Casimir bounds for Mn₄ as a cubane

Site 1 is Mn⁴⁺ (s = 3/2); sites 2, 3, 4 are Mn³⁺ (s = 2). H = Σ J Sᵢ·Sⱼ over 6 bonds (model values, cm⁻¹):
J = 60 on 1–2, 1–3, 1–4
J = 10 on 2–3, 2–4, 3–4
Bound E₀, the lowest of its 500 energies, by splitting H into solvable pieces.

Bounds are rounded outwards (lower ones down, upper ones up). Gaps come from the printed bounds.

If H is a sum of pieces, E₀ is at least the sum of their lowest eigenvalues. S(A) sums the spins on the sites A, so S(A)² = Σ s(s+1) + 2Σ Sᵢ·Sⱼ. Two such spins of sizes a and b, coupled to c (written a ⊗ b → c), have S(A)·S(B) = [c(c+1) − a(a+1) − b(b+1)]/2. Images are under the 6 symmetries generated by (3 4) and (2 3).

Minimizing each bond, E₀ ≥ −3×60×(3/2)×(2 + 1) − 3×10×2×(2 + 1) = −990. That would need S₂·S(1,3,4) = −4.5 − 2×6 = −16.5, below its minimum −13.

A star is a site with some of its neighbours. A linear program shares the couplings among stars:
  55 S₁·S(2,3,4) ≥ −55×(3/2)×(6 + 1) = −577.5
  5 S₂·S(1,3,4) ≥ −5×2×(11/2 + 1) = −65; likewise S₃·S(1,2,4) and S₄·S(1,2,3)
Pairs in several pieces get their full J: 55 + 5 = 60 on 1–2; 2×5 = 10 on 2–3 (and pairs equivalent by symmetry). So E₀ ≥ −577.5 − 3×65 = −772.5. No weights do better: ⟨Sᵢ·Sⱼ⟩ = −3.5 on 1–2, 1–3, 1–4; −4.75 on 2–3, 2–4, 3–4 obeys all such inequalities at this energy. But it makes S(1,2,3,4)² = 21.75 + 2×(−3×3.5 − 3×4.75) = −27.75, below its minimum 0.75.

Adding triangles and tetrahedra:
  50 S₁·S(2,3,4) ≥ −50×(3/2)×(6 + 1) = −525
  5 S(1,2,3,4)² ≥ 5×(1/2)×(3/2) = 3.75
Pairs in several pieces get their full J: 50 + 10 = 60 on 1–2. Subtract the squares' s(s+1) terms, 5×3.75 + 15×6 = 108.75. So E₀ ≥ −525 + 3.75 − 108.75 = −630. Bicliques such as S(1,2)·S(3,4) gain nothing.

S(A)², S(B)² and S(A)·S(B) commute, so mixed pieces are solvable too, bonded or not:
  60 S₁·S(2,3,4) + 5 S(2,3,4)² is least at 3/2 ⊗ 6 → 9/2: 60×(−10.5) + 5×42 = −420
Subtract the squares' s(s+1) terms, 15×6 = 90. So E₀ ≥ −420 − 90 = −510.

Any state's mean energy bounds E₀ from above. A collinear state with 2, 3, 4 down frustrates 2–3, 2–4, 3–4 and gives −3×180 + 3×40 = −420. In a coupled state Sᵢ acts as gᵢS(A) (projection theorem), with g = 1 at first. Joining A to B adds the energy K times the product S(A)·S(B), where K = Σ J gᵢgⱼ over the bonds between them:
  Align S(2,3,4) to 6: g = 1/3, inner bonds 3×10×4 = 120.
  S₁ with S(2,3,4), 3/2 ⊗ 6 → 9/2: product (24.75 − 3.75 − 42)/2 = −10.5, K = 3×60×(1/3) = 60, energy −630.
So E₀ ≤ 120 − 630 = −510, with S = 9/2.

method | certified E₀ | relative gap to −510.00
6 bonds | ≥ −990.00 | 94%
+ 16 stars | ≥ −772.50 | 51%
+ 5 triangles and tetrahedra | ≥ −630.00 | 24%
+ 3 bicliques | ≥ −630.00 | 24%
1 piece as above | ≥ −510.00 | 0
SDP, ⟨O†O⟩ ≥ 0 for O linear in the spins (2 moments, <0.1 s) | ≥ −673.82 | 32%
SDP, O quadratic (8 moments, <0.1 s) | ≥ −510.001 | <0.001%
collinear | ≤ −420.00 | 18%
coupled | ≤ −510.00 | 0

The bounds meet: E₀ = −510 cm⁻¹ exactly, and the coupled state minimizes every piece of the last split at once.